Closing an energy window from both sides: 7 electrons in 6 orbitals of Sc(CO)₅

Sc(CO)₅, trigonal bipyramidal at the metal. Bond lengths in Å: Sc–C4, Sc–C6 2.02; C4–O5, C6–O7 1.15. We keep 7 electrons in 6 localized ROHF/6-31G orbitals of the doublet, and freeze the other 84. Filled in the mean field: 1 = sp(C4), 2 = πz(C4–O5), 3 = πx(C4–O5). Half filled: 4 = dyz(Sc) + py(C6) − py(O7). Empty: 5 = π*(C4–O5), 6 = πx*(Sc–C4–O5).

H = Σ h_pq E_pq + ½ Σ (pq|rs)(E_pq E_rs − δ_qr E_ps), where E_pq = a_p†a_q + b_p†b_q, and a and b annihilate up and down electrons. Our bounds are for this finite model, defined by these rounded integrals, with h_pq = h_qp, (pq|rs) = (qp|rs) = (rs|pq) and all others zero. Repulsion integrals under 3 were replaced by their mean field. All energies are in millihartree.
h11 = −2985, h22 = −3265, h33 = −3233, h44 = −1498, h55 = −2631, h66 = −2586, h12 = −5, h14 = 9, h15 = −13, h24 = 100, h25 = 90, h36 = −163, h45 = −467
(11|11) = 646, (11|22) = 370, (11|33) = 345, (11|44) = 254, (11|55) = 476, (11|66) = 479, (22|22) = 615, (22|33) = 572, (22|44) = 193, (22|55) = 486, (22|66) = 438, (33|33) = 639, (33|44) = 185, (33|55) = 446, (33|66) = 456, (44|44) = 286, (44|55) = 233, (44|66) = 227, (55|55) = 502, (55|66) = 452, (66|66) = 489
(12|12) = 22, (13|13) = 12, (14|14) = 14, (15|15) = 62, (16|16) = 58, (23|23) = 27, (24|24) = 18, (25|25) = 133, (26|26) = 12, (35|35) = 12, (36|36) = 117, (45|45) = 44, (46|46) = 3, (56|56) = 19
(11|14) = −7, (11|15) = 4, (11|24) = 29, (11|25) = 109, (11|36) = −83, (11|45) = 75, (22|14) = −3, (22|24) = −54, (22|25) = −99, (22|36) = 98, (22|45) = 103, (33|14) = −3, (33|24) = −53, (33|25) = −103, (33|36) = 135, (33|45) = 92, (44|12) = 5, (44|14) = 9, (44|15) = 6, (44|24) = 12, (44|25) = 19, (44|36) = −19, (44|45) = −27, (55|15) = 6, (55|24) = −7, (55|25) = 26, (55|45) = 85, (66|14) = −5, (66|15) = 4, (66|24) = −4, (66|25) = 25, (66|36) = −14, (66|45) = 73
(12|14) = 15, (12|15) = 35, (13|16) = −25, (14|15) = 25, (14|45) = −5, (23|26) = 7, (23|34) = −5, (23|35) = −10, (23|46) = −5, (23|56) = −14, (24|25) = 46, (24|36) = −36, (24|45) = −8, (25|36) = −101, (25|45) = −4, (26|34) = −4, (26|35) = −11, (26|56) = 4, (34|35) = 4, (36|45) = 12, (46|56) = 5

We want a narrow window on the energy E of the lowest doublet. Is the lower bound or the trial state more at fault? The variational 2-RDM (two-electron reduced density matrix) lower bound, or bootstrap, is a semidefinite program. Its unknowns are the one- and two-body moments (expectation values), and it minimizes ⟨H⟩ under conditions that the true state meets. The moments that it finds, the minimizer, need not be those of any state. They can be taken real, and averaged over spin rotations and the changes of orbitals' signs that leave H unchanged. For an open shell, averaging over rotations makes the program smaller but the bound weaker. We start with the sum rules ⟨N⟩ = 7, ⟨E_pq N⟩ = 7⟨E_pq⟩ and ⟨S²⟩ = ¾, and with ⟨O†O⟩ ≥ 0 for every O that removes two electrons (the P condition), adds two (Q) or moves one (G). At each step we try further conditions, going on to larger ones, up to a limit, if none gains much. We shortlist them by their results, and from that list keep the cheapest that gains at least nine tenths as much as the best. We then try some larger trial states, and take the smallest that would gain more than that condition did. As if full CI were out of reach, we allow at most 178 coefficients.

For orbital 1, say, α1 = a1†a1, β1 = b1†b1, α1′ = 1 − α1, n1 = E11, m1 = 2 − n1, q1 = n1 − 1, S1 is its spin, and z1, s1 and d1 project on zero, single and double occupation. A configuration lists the number of electrons in each orbital. The upper bound comes from a cheap configuration-interaction (CI) trial state, here CI in the configurations 222100, 211111, 202120, 220102 and 022120, at −12353.872. Its main configurations, with their weights rounded down, are 222100 96.8%, 211111 1.3%, 202120 0.93%, 220102 0.60%, 022120 0.24%. We start from the minimizer's likeliest configuration, and add others, now and later, in order of their gains in perturbation theory. Numbers are computed in floating point unless they are called proved. Proved bounds are rounded outwards. Unproved energies and gains can be off by 1 in their last digit, as we round them so that they add up. Working uses the printed numbers, an expectation value given without working uses the unrounded moments, and a 0 may be a small number rounded.

Step 1. P, Q and G give −12375.614, which leaves a gap of 21.742. We show a few of the moments, rounded, in units of 10⁻⁴. We mostly pick ones that differ a lot from the trial state's, or that a test below depends on.
moment | meaning | trial state | minimizer
d5 | π*(C4–O5) doubly occupied | 118 | 232
d6 | πx*(Sc–C4–O5) doubly occupied | 61 | 153
S3·S6 | spin correlation of πx(C4–O5) and πx*(Sc–C4–O5) | −95 | −162
S4·S5 | spin correlation of orbital 4 and π*(C4–O5) | 2 | −185
S4·S6 | spin correlation of orbital 4 and πx*(Sc–C4–O5) | 0 | 107
E52 | an electron from πz(C4–O5) to π*(C4–O5) | 0 | 139
E52E63 | electrons from πz(C4–O5) to π*(C4–O5) and from πx(C4–O5) to πx*(Sc–C4–O5) | 2228 | 2621
Against the trial state, the minimizer changes the terms of H that move no electrons by +35.49. Among the others, it saves most on moving an electron from πz(C4–O5) to π*(C4–O5) (−8.85), then two electrons from πz(C4–O5) and πx(C4–O5) to π*(C4–O5) and πx*(Sc–C4–O5) (−7.94), then an electron from πx(C4–O5) to πx*(Sc–C4–O5) (−7.69).

Erdahl's T1 condition is ⟨O†O + OO†⟩ ≥ 0 for any sum O of products of three annihilators. The three-body terms cancel. T2 is like T1, but for products of a creator followed by two annihilators. The negative eigenvalues of the whole T1 matrix, over spin orbitals, add up to −2067 in those units, with most weight on products of the orbitals 245 (15%), 346 (11%), 246 (7%) and 345 (7%). Those of T2 add up to −9953, led by 5†45 (4%), 5†25 (4%), 2†16 (3%) and 6†25 (3%).

To find the numbered tests, we scan thousands of simple inequalities at the minimizer, and pick a few that it breaks, favouring short ones with a large estimated gain.

(1) The spin of π*(C4–O5) can't pair fully with πz(C4–O5) and orbital 4 at once. They have spin j ≤ 1, and its product with a spin ½ is at least −(j + 1)/2. So S5·(S2 + S4) ≥ −s5.
⟨s5 + S2·S5 + S4·S5⟩ = 150 + (−122) + (−185) = −157, which is impossible. The trial state gives 41. Mixing in 157/198 ≈ 79% of the trial state would repair it, so alone it can close at most that much of the gap.

(2) An odd number of electrons in orbital 4 leaves a net spin. With Y = q4 and T = 2 S3 − S4 + 2 S6, Y + 2Tz is odd, so its square is at least 1, and averaging over rotations gives 3Y² + 4T² ≥ 3.
⟨Y²⟩ = ⟨1 − s4⟩ = 10000 − 9833 = 167
⟨T²⟩ = ⟨3 s3 + ¾ s4 + 3 s6 − 4 S3·S4 + 8 S3·S6 − 4 S4·S6⟩ = 3(247) + ¾(9833) + 3(209) − 4(63) + 8(−162) − 4(107) ≈ 6767
⟨3Y² + 4T² − 3⟩ = 3(167) + 4(6767) − 30000 = −2431, which is impossible. The trial state gives 164.

T2′ extends T2 by letting each of its two squares add its own single annihilators, on any of the same orbitals, to O. Braces limit O to some orbitals. Three sets in braces give the orbitals for each of O's three factors. Doublet or quartet limits O to that spin. We can ask that a few orbitals have a positive reduced density matrix, with only the electron numbers and spins that the other orbitals can complete. Its higher moments are new unknowns, shared with any other condition on those orbitals.
A condition's cost is its number of Lagrange multipliers: one for an equation or inequality, and r(r + 1)/2 for each spin block with r rows, which makes 2034 for P, Q and G. Its least eigenvalue is that of its matrix at the current minimizer, in the moments' units, with a row for each distinct product of operators. Its gain is the rise in the bound when we add it and solve again. A density matrix has a row for each allowed state. Higher moments are chosen to make the least eigenvalue as large as possible, even where kept conditions share them.
To search for good orbitals for a type of condition, we estimate the gains of many choices, solve with up to three of the most promising, and list the best. Other candidates may just take the orbitals of a numbered test. In all we solve with 15 conditions, and list 7.
condition | cost | least eigenvalue | gain
(2) alone | 1 | – | 0.336
(1) alone | 1 | – | 0.399
T2 on {2,4,5}†{3}{6} | 27 | −119 | 0.611
T2 on {4,5} | 39 | −49 | 0.202
quartet T1 on {1,2,4,5,6} | 55 | −40 | 0.232
density matrix of {2,4,5} | 104 | −7.1 | 1.505
T2′ on {2,5}†{4}{2,4,5} | 146 | −86 | 0.847
We keep the density matrix of {2,4,5}, and the gap falls to 20.237.

We can also lower the upper bound. The trial state has 9 coefficients, one for each spin-adapted configuration, and we try some with more.
trial state | coefficients | fall in energy
CI with a fixed number of electrons in each group of orbitals (3 in {1,4}, 2 in {2,5}, 2 in {3,6}) | 34 | 3.795
CI with at most one singly occupied orbital | 60 | −10.378
CISD (up to two electrons moved from 222100) | 87 | 10.967
CISDT (up to three electrons moved from 222100) | 172 | 15.096
We move to CI with a fixed number of electrons in each group of orbitals (3 in {1,4}, 2 in {2,5}, 2 in {3,6}), at −12357.667, and the gap falls to 16.442.

Step 2.
moment | meaning | trial state | minimizer
d6 | πx*(Sc–C4–O5) doubly occupied | 90 | 155
m1 | holes in sp(C4) | 0 | 184
S4·S6 | spin correlation of orbital 4 and πx*(Sc–C4–O5) | 0 | 87
E31² | a pair from sp(C4) to πx(C4–O5) | 0 | 144
E51² | a pair from sp(C4) to π*(C4–O5) | 0 | −1197

The negative eigenvalues of T1 add up to −1333, led by 346 (11%), 136 (7%), 166 (5%) and 245 (5%). Those of T2 add up to −7464, led by 3†16 (4%), 2†16 (4%), 5†36 (3%) and 5†16 (3%).

(3) An orbital that is empty or doubly occupied acts as a spin ½ (Anderson's pseudospin), which adding a pair flips. W = ¼[(n1 − 1)(n3 − 1) + (E13² + E31²)] is a product of the pseudospins of sp(C4) and πx(C4–O5). It is ¼ or −¾ if neither is singly occupied, and otherwise 0. So W ≤ ¼(1 − s3).
⟨¼(1 − s3) − W⟩ = ⟨¼ m1 + ½ z3 − ¼ m1m3 − ½ E31²⟩ = ¼(184) + ½(110) − ¼(198) − ½(144) = −20.5, which is impossible. The trial state gives 45. So alone it can close at most 20.5/65.5 ≈ 31% of the gap.

(4) W = 2 S3·S6 + S5·S6 vanishes unless πx*(Sc–C4–O5) has an unpaired electron. If only orbital 3 has one too, W ≥ −3/2, and if only 5 has, W ≥ −¾. If both have, W is ¾ in the quartet and −¾ ± ½√3 in the doublets. So, rounding down, W ≥ −(13/8) s6.
⟨(13/8) s6 + 2 S3·S6 + S5·S6⟩ = (13/8)(190) + 2(−156) + (−51) ≈ −54, which is impossible. The trial state gives 7.9.

We solve with 23 conditions, and list 9. From a long list like this one we also drop some at random, but never the best of all.
condition | cost | least eigenvalue | gain
(3) alone | 1 | – | 0.083
(3) for every choice of orbitals | 30 | – | 0.083
density matrix of {3,5,6} | 104 | −3.0 | 0.442
(4) for every choice of orbitals | 120 | – | 0.157
T2′ on {2,5}†{4}{2,4,5} | 146 | 7.8 | 0.000
T2 on {1,4,5} | 423 | −39 | 0.531
T1 on {1,5,6}{2,3,6}{1,2,3,5} | 721 | −59 | 1.126
T2′ on {1,3,5,6}†{1,6}{3,6} | 744 | −31 | 0.563
T1 on {1,2,3,5,6} | 875 | −59 | 1.222
The last addition has cut the gain of T2′ on {2,5}†{4}{2,4,5} from 0.847 to 0.000. We keep T1 on {1,5,6}{2,3,6}{1,2,3,5}, and the gap falls to 15.316.

trial state | coefficients | fall in energy
the same CI with 022120, 022102 and 202210 added | 37 | 7.372
the same CI with 022120, 022102, 202210, 211201, 022210, 221011, 222010 and 202102 added | 44 | 10.130
CISD (up to two electrons moved from 222100) | 87 | 7.172
CISDT (up to three electrons moved from 222100) | 172 | 11.301
We move to the same CI with 022120, 022102 and 202210 added, at −12365.039, and the gap falls to 7.944.

Step 3.
moment | meaning | trial state | minimizer
s4 | orbital 4 singly occupied | 9980 | 9918
z1 | sp(C4) empty | 42 | 74
S4·S6 | spin correlation of orbital 4 and πx*(Sc–C4–O5) | 0 | 83
E42E63 | electrons from πz(C4–O5) to orbital 4 and from πx(C4–O5) to πx*(Sc–C4–O5) | 0 | 672
E62E34 | electrons from πz(C4–O5) to πx*(Sc–C4–O5) and from orbital 4 to πx(C4–O5) | 0 | 82
Against the trial state, the minimizer changes the terms of H that move no electrons by +12.56. Among the others, it saves most on moving two electrons from πz(C4–O5) and πx(C4–O5) to orbital 4 and πx*(Sc–C4–O5) (−4.75), then two electrons from πz(C4–O5) and πx(C4–O5) to π*(C4–O5) and πx*(Sc–C4–O5) (−2.63), then a pair from πz(C4–O5) to π*(C4–O5) (−2.14).

The negative eigenvalues of T1 add up to −625, led by 346 (16%), 246 (10%), 245 (10%) and 366 (8%). Those of T2 add up to −4190, led by 1†14 (4%), 4†36 (3%), 2†15 (3%) and 1†15 (3%).

(5) This tests the amplitude for moving two electrons from πx(C4–O5) and π*(C4–O5) to πz(C4–O5) and πx*(Sc–C4–O5) with the T2 operators u = a4†a3a6, v = b6†b2a6 and w = b6†a3b5, writing (u,v) for ⟨u†v + vu†⟩.
(u,u) = ⟨α3α4′α6 + α3′α4α6′⟩ = ⟨¼ m3 + ¼ n6 + ¼ m3q4 − ¼ m3n6 − ¼ q4n6 − ⅓ S3·S4 + ⅓ S3·S6 − ⅓ S4·S6⟩ = ¼(446) + ¼(510) + ¼(12) − ¼(665) − ¼(5) − ⅓(−18) + ⅓(−168) − ⅓(83) ≈ −3.2, which is already impossible
(v,v) = ⟨β2α6β6′ + β2′α6′β6⟩ = ⟨½ n6 − d6 − ⅔ S2·S6⟩ = ½(510) − 144 − ⅔(49) ≈ 78
(w,w) = ⟨α3β5β6′ + α3′β5′β6⟩ = ⟨½ n5 − ¼ m3n5 + ¼ m3n6 − ¼ n5n6 − ⅓ S3·S5 + ⅓ S3·S6 − ⅓ S5·S6⟩ = ½(602) − ¼(271) + ¼(665) − ¼(358) − ⅓(45) + ⅓(−168) − ⅓(−55) ≈ 257
(u,v) = ⟨a3†b6†b2a4⟩ = ⟨⅙ E32E64 + ⅓ E62E34⟩ = ⅙(48) + ⅓(82) ≈ 35
(u,w) = ⟨a6†b6†b5a4⟩ = ⟨½ E64E65⟩ = ½(−22) = −11
(v,w) = ⟨−a6†b2†b5a3⟩ = ⟨−⅙ E23E65 − ⅓ E63E25⟩ = −⅙(450) − ⅓(−622) ≈ 132
For O = 2u − 2v + w, (O,O) = 4(−3.2) + 4(78) + 257 − 8(35) + 4(−11) − 4(132) ≈ −296, which is impossible. The trial state gives 127. So alone it can close at most 296/423 ≈ 70% of the gap.

(6) The spin of orbital 4 can couple to sp(C4) only while that holds one electron, and S1·S4 is −¾ in a singlet and ¼ in a triplet. So S1·S4 ≥ −¾ s1.
⟨¾ s1 + S1·S4⟩ = ¾(5) + (−28) = −24.25, which is impossible. The trial state gives 0.

We solve with 23 conditions, and list 9.
condition | cost | least eigenvalue | gain
(5) alone | 1 | – | 0.143
(5) with any coefficients | 6 | −34 | 0.150
density matrix of {1,4} | 15 | −4.2 | 0.065
(6) for every choice of orbitals | 30 | – | 0.070
T1 on {1,2,3,5,6} | 875 | −15 | 0.096
T2 on {4,5,6}†{2,3,5}{2,5,6} | 1074 | −65 | 0.547
T2 on {1,2,3,4,5,6}†{3,6}{1,2,6} | 2676 | −60 | 0.711
all of T1 | 2695 | −69 | 1.133
T2′ on {1,2,4,5} | 2928 | −49 | 0.730
We keep all of T1, and the gap falls to 6.811.

trial state | coefficients | fall in energy
the same CI with 211201, 022210 and 221011 added | 42 | 2.456
the same CI with 211201, 022210, 221011, 222010, 021121, 201211, 012112 and 220120 added | 50 | 3.524
CISDT (up to three electrons moved from 222100) | 172 | 3.929
We move to the same CI with 211201, 022210 and 221011 added, at −12367.495, and the gap falls to 4.355.

Step 4. The unit is now 10⁻⁵.
moment | meaning | trial state | minimizer
n5 | electrons in π*(C4–O5) | 5058 | 5839
z1 | sp(C4) empty | 485 | 706
S1·S6 | spin correlation of sp(C4) and πx*(Sc–C4–O5) | 0 | 36
S2·S3 | spin correlation of πz(C4–O5) and πx(C4–O5) | −315 | −578
E62E53 | electrons from πz(C4–O5) to πx*(Sc–C4–O5) and from πx(C4–O5) to π*(C4–O5) | −8656 | −7210

The whole T1 matrix has hardly any negative part. The negative eigenvalues of T2 add up to −10676, led by 1†14 (6%), 6†36 (5%), 1†15 (5%) and 1†25 (3%).

(7) The spin of πx*(Sc–C4–O5) can couple to sp(C4) only while that holds one electron. So S1·S6 ≤ ¼ s1.
⟨¼ s1 − S1·S6⟩ = ¼(28) − 36 = −29, which is impossible. The trial state gives 0.1.

We solve with 15 conditions, and list 9.
condition | cost | least eigenvalue | gain
density matrix of {1,6} | 15 | −14 | 0.028
(7) for every choice of orbitals | 30 | – | 0.030
quartet T2 on {1,2,3,4,5} | 1275 | −88 | 0.244
density matrices of {1,3,4,5} and {1,4,5,6} | 1692 | −6.9 | 0.465
T2′ on {1,2,4,5} | 2928 | −293 | 0.378
T2 on {1,2,3,6}†{1,2,3}{1,2,5,6} | 3906 | −91 | 0.203
quartet T2 | 4095 | −125 | 0.583
T2 on {1,4,5,6}†{1,3,5,6}{1,2,3,4,6} | 9346 | −284 | 0.458
T2 on {1,2,3,5,6}†{1,2,4,5,6}{1,2,3,4,5,6} | 18250 | −295 | 1.002
We keep T2 on {1,2,3,5,6}†{1,2,4,5,6}{1,2,3,4,5,6}, and the gap falls to 3.353.

trial state | coefficients | fall in energy
the same CI with 201211, 021121 and 222010 added | 47 | 0.838
the same CI with 201211, 021121, 222010, 210202, 212200, 012112, 220120 and 200212 added | 53 | 1.353
CISDT (up to three electrons moved from 222100) | 172 | 1.473
We move to the same CI with 201211, 021121, 222010, 210202, 212200, 012112, 220120 and 200212 added, at −12368.848, and the gap falls to 2.000.

We stop here, as the conditions have grown too costly.

These four additions cost 21770. Leaving out each addition in turn would lose 0.119, 0.000, 0.046 and 1.002. So T1 on {1,5,6}{2,3,6}{1,2,3,5} could now be dropped. For comparison, with the last trial state, P, Q and G would leave 3.256 with all of T1 at a cost of 2695, or 0.780 with all of T2′ at a cost of 30201.

For the member of the multiplet with Sz = S, which S₊ annihilates, instead of the average over rotations, P, Q and G alone would cost 5772 and leave an energy gap of 3.829.

For the conditions that we kept, the Lagrange multipliers write H as a constant plus terms with nonnegative expectation values (a sum-of-squares certificate, too long to print). Rounding them and the trial state, checking in exact arithmetic and rounding the result outwards proves −12370.848 ≤ E ≤ −12368.848.
Evaluating the certificate in the trial state shows where the remaining gap is, rounded so as to add up: 0.327 in Q, 0.868 in G, 0.075 in the density matrix of {2,4,5}, 0.092 in all of T1 and 0.638 in T2 on {1,2,3,5,6}†{1,2,4,5,6}{1,2,3,4,5,6}. The other conditions have under 0.001 each. Full CI, which is affordable here, gives −12369.414, so 0.566 of the gap is the trial state's own error.